Order of two Bloch levels at k = (1/2, 1/2) in a centred rectangular lattice with plane group c2mm

A particle in the infinite continuum has H = −∇² + V, with

V = −0.4 C₁ + 0.2 C₂
C₁ = cos x cos y
C₂ = cos x cos 3y

The coordinates are the phases bᵢ·r of the conventional cell's reciprocal basis, so ∇² = ∂x² + 0.5∂y², with energies in units of ħ²b₁²/2m. Reciprocal vectors G = (h, j) have integer entries with h + j even, and |G|² = h² + 0.5j².

At Bloch vector k = (1/2, 1/2), sector A is odd under (x, y) → (−x, −y). Sector B is even under (−x, −y). Bound their lowest levels, E_A and E_B, and Δ = E_B − E_A.

Bounds are rounded outwards (lower ones down, upper ones up). Percentages and bounds on Δ come from the printed numbers.

Term by term V ≥ −(0.4×1 + 0.2×1) = −0.6, and subdividing the cell proves V ≥ v = −0.431.

Sector A has symmetrized waves of kinetic energy 0.375, 1.375, 2.375, …, of which ten are needed.

function | kinetic energy t | mean square
f₁ = sin(x/2 + y/2) | 0.375 | 1/2
f₂ = sin(x/2 − 3y/2) | 1.375 | 1/2
f₃ = sin(3x/2 − y/2) | 2.375 | 1/2
f₄ = sin(3x/2 + 3y/2) | 3.375 | 1/2
f₅ = sin(x/2 + 5y/2) | 3.375 | 1/2
f₆ = sin(3x/2 − 5y/2) | 5.375 | 1/2
f₇ = sin(x/2 − 7y/2) | 6.375 | 1/2
f₈ = sin(3x/2 + 7y/2) | 8.375 | 1/2
f₉ = sin(x/2 + 9y/2) | 10.375 | 1/2
f₁₀ = sin(3x/2 − 9y/2) | 12.375 | 1/2

C₁f₁ = −(1/4) f₁ − (1/4) f₂ + (1/4) f₃ + (1/4) f₄
C₂f₁ = −(1/4) f₅ + (1/4) f₆ − (1/4) f₇ + (1/4) f₈
Vf₁ = 0.1 f₁ + 0.1 f₂ − 0.1 f₃ − 0.1 f₄ − 0.05 f₅ + 0.05 f₆ − 0.05 f₇ + 0.05 f₈
C₁f₂ = −(1/4) f₁ + (1/4) f₃ − (1/4) f₅ + (1/4) f₆
C₂f₂ = −(1/4) f₂ + (1/4) f₄ − (1/4) f₉ + (1/4) f₁₀
Vf₂ = 0.1 f₁ − 0.05 f₂ − 0.1 f₃ + 0.05 f₄ + 0.1 f₅ − 0.1 f₆ − 0.05 f₉ + 0.05 f₁₀

So f₁ has energy θ = 0.375 + 0.1 = 0.475, and squared couplings (after normalization) w₂ = 0.1² = 0.01, w₃ = 0.1² = 0.01, w₄ = 0.1² = 0.01, w₅ = 0.05² = 0.0025, w₆ = 0.05² = 0.0025, w₇ = 0.05² = 0.0025 and w₈ = 0.05² = 0.0025. Orthogonal to f₁ and f₂, H ≥ t + v ≥ 2.375 − 0.431 = 1.944. So E = 0.4506 is a lower bound if the Schur complement of H − E on f₁ and f₂ is nonnegative. Each other function lowers that by at most the product of its couplings over t + v − E, which leaves 1/2 × [[a, b], [b, c]], with
a = 0.0244 − 0.01/1.4934 − 0.0125/2.4934 − 0.0025/4.4934 − 0.0025/5.4934 − 0.0025/7.4934 ≥ 0.01134
c = 0.8744 − 0.01/1.4934 − 0.0125/2.4934 − 0.01/4.4934 − 0.0025/9.4934 − 0.0025/11.4934 ≥ 0.85998
|b| = |0.1 − 0.01/1.4934 + 0.01/2.4934 + 0.005/4.4934| ≤ 0.09843
As a > 0 and ac ≥ b², E_A ≥ 0.4506. From above, f₁ + u f₂ has energy (0.475 + 0.2 u + 1.325 u²)/(1 + u²), and u = −0.12 gives E_A ≤ 0.4635.

Sector B starts at t = 0.375, 1.375, 2.375, …, of which ten are needed.

function | t | mean square
g₁ = cos(x/2 + y/2) | 0.375 | 1/2
g₂ = cos(x/2 − 3y/2) | 1.375 | 1/2
g₃ = cos(3x/2 − y/2) | 2.375 | 1/2
g₄ = cos(3x/2 + 3y/2) | 3.375 | 1/2
g₅ = cos(x/2 + 5y/2) | 3.375 | 1/2
g₆ = cos(3x/2 − 5y/2) | 5.375 | 1/2
g₇ = cos(x/2 − 7y/2) | 6.375 | 1/2
g₈ = cos(3x/2 + 7y/2) | 8.375 | 1/2
g₉ = cos(x/2 + 9y/2) | 10.375 | 1/2
g₁₀ = cos(3x/2 − 9y/2) | 12.375 | 1/2

C₁g₁ = (1/4) g₁ + (1/4) g₂ + (1/4) g₃ + (1/4) g₄
C₂g₁ = (1/4) g₅ + (1/4) g₆ + (1/4) g₇ + (1/4) g₈
Vg₁ = −0.1 g₁ − 0.1 g₂ − 0.1 g₃ − 0.1 g₄ + 0.05 g₅ + 0.05 g₆ + 0.05 g₇ + 0.05 g₈
C₁g₂ = (1/4) g₁ + (1/4) g₃ + (1/4) g₅ + (1/4) g₆
C₂g₂ = (1/4) g₂ + (1/4) g₄ + (1/4) g₉ + (1/4) g₁₀
Vg₂ = −0.1 g₁ + 0.05 g₂ − 0.1 g₃ + 0.05 g₄ − 0.1 g₅ − 0.1 g₆ + 0.05 g₉ + 0.05 g₁₀

Here θ = 0.375 − 0.1 = 0.275, and w₂ = 0.1² = 0.01, w₃ = 0.1² = 0.01, w₄ = 0.1² = 0.01, w₅ = 0.05² = 0.0025, w₆ = 0.05² = 0.0025, w₇ = 0.05² = 0.0025 and w₈ = 0.05² = 0.0025. Keeping g₁ and g₂, with E = 0.2542 below 2.375 − 0.431:
a = 0.0208 − 0.01/1.6898 − 0.0125/2.6898 − 0.0025/4.6898 − 0.0025/5.6898 − 0.0025/7.6898 ≥ 0.00893
c = 1.1708 − 0.01/1.6898 − 0.0125/2.6898 − 0.01/4.6898 − 0.0025/9.6898 − 0.0025/11.6898 ≥ 1.15763
|b| = |−0.1 − 0.01/1.6898 + 0.01/2.6898 + 0.005/4.6898| ≤ 0.10114
As a > 0 and ac ≥ b², E_B ≥ 0.2542. From above, g₁ + u g₂ has energy (0.275 − 0.2 u + 1.425 u²)/(1 + u²), and u = 0.086 gives E_B ≤ 0.2664.

So far −0.2093 ≤ Δ ≤ −0.1842, which already puts B lower. Now let P project on a sector's n functions of least kinetic energy, listed above or not. Ritz's upper bound ignores the rest. Schur's lower bound keeps the couplings to them, but lowers V to −0.431 among them. Aronszajn's lowers W = V + 0.431 ≥ 0 to WP(PWP)⁻¹PW, and also bounds the second level, which Temple's inequality needs.

sector | n | Ritz (upper) | Schur | Aronszajn | Temple | (upper − best lower)/splitting | time
A | 1 | 0.475 | 0.442 | 0.443 | 0.395 | 16% | 4 ms
A | 3 | 0.4594 | 0.4519 | 0.4522 | 0.4326 | 3.7% | 4 ms
A | 8 | 0.45317 | 0.45284 | 0.45284 | 0.45038 | 0.17% | 4 ms
A | 18 | 0.45286221 | 0.45286168 | 0.45286169 | 0.45285254 | 0.00026% | 5 ms
B | 1 | 0.275 | 0.248 | 0.250 | 0.218 | 13% | 4 ms
B | 3 | 0.2609 | 0.2555 | 0.2556 | 0.2453 | 2.7% | 4 ms
B | 8 | 0.25657 | 0.25621 | 0.25621 | 0.25422 | 0.18% | 4 ms
B | 18 | 0.25623133 | 0.25623096 | 0.25623096 | 0.25622616 | 0.00019% | 5 ms

Hence −0.19663125 ≤ Δ ≤ −0.19663036, and B is lower. Among all the levels at this k (uncertified), E_A is band 2 and E_B is band 1.

First-order perturbation theory gives Δ = −0.2. Second order gives 0.475 − 0.01/1 − 0.01/2 − 0.0125/3 − 0.0025/5 − 0.0025/6 − 0.0025/8 ≈ 0.454604 for A, which is provably too high, by about 0.89% of |Δ|. For B it gives 0.275 − 0.01/1 − 0.01/2 − 0.0125/3 − 0.0025/5 − 0.0025/6 − 0.0025/8 ≈ 0.254604, which is provably too low, by about 0.83% of |Δ|.

Against E_B ≈ 0.2562310 (from a more precise calculation), at n = 8 the Ritz value, 0.2565631, is 0.0003321 too high and the Schur bound, 0.2562135, is 0.0000175 too low. The omitted part of the state has mean kinetic energy 8.4 and mean potential −0.03 (uncertified), where the bound assumes −0.431. Giving every omitted function the least of their kinetic energies, 7.375, makes the Schur bound 0.2561577, which multiplies its error by 4.2. Using the floor −0.6 instead makes the Schur bound 0.2562057, which multiplies its error by 1.4.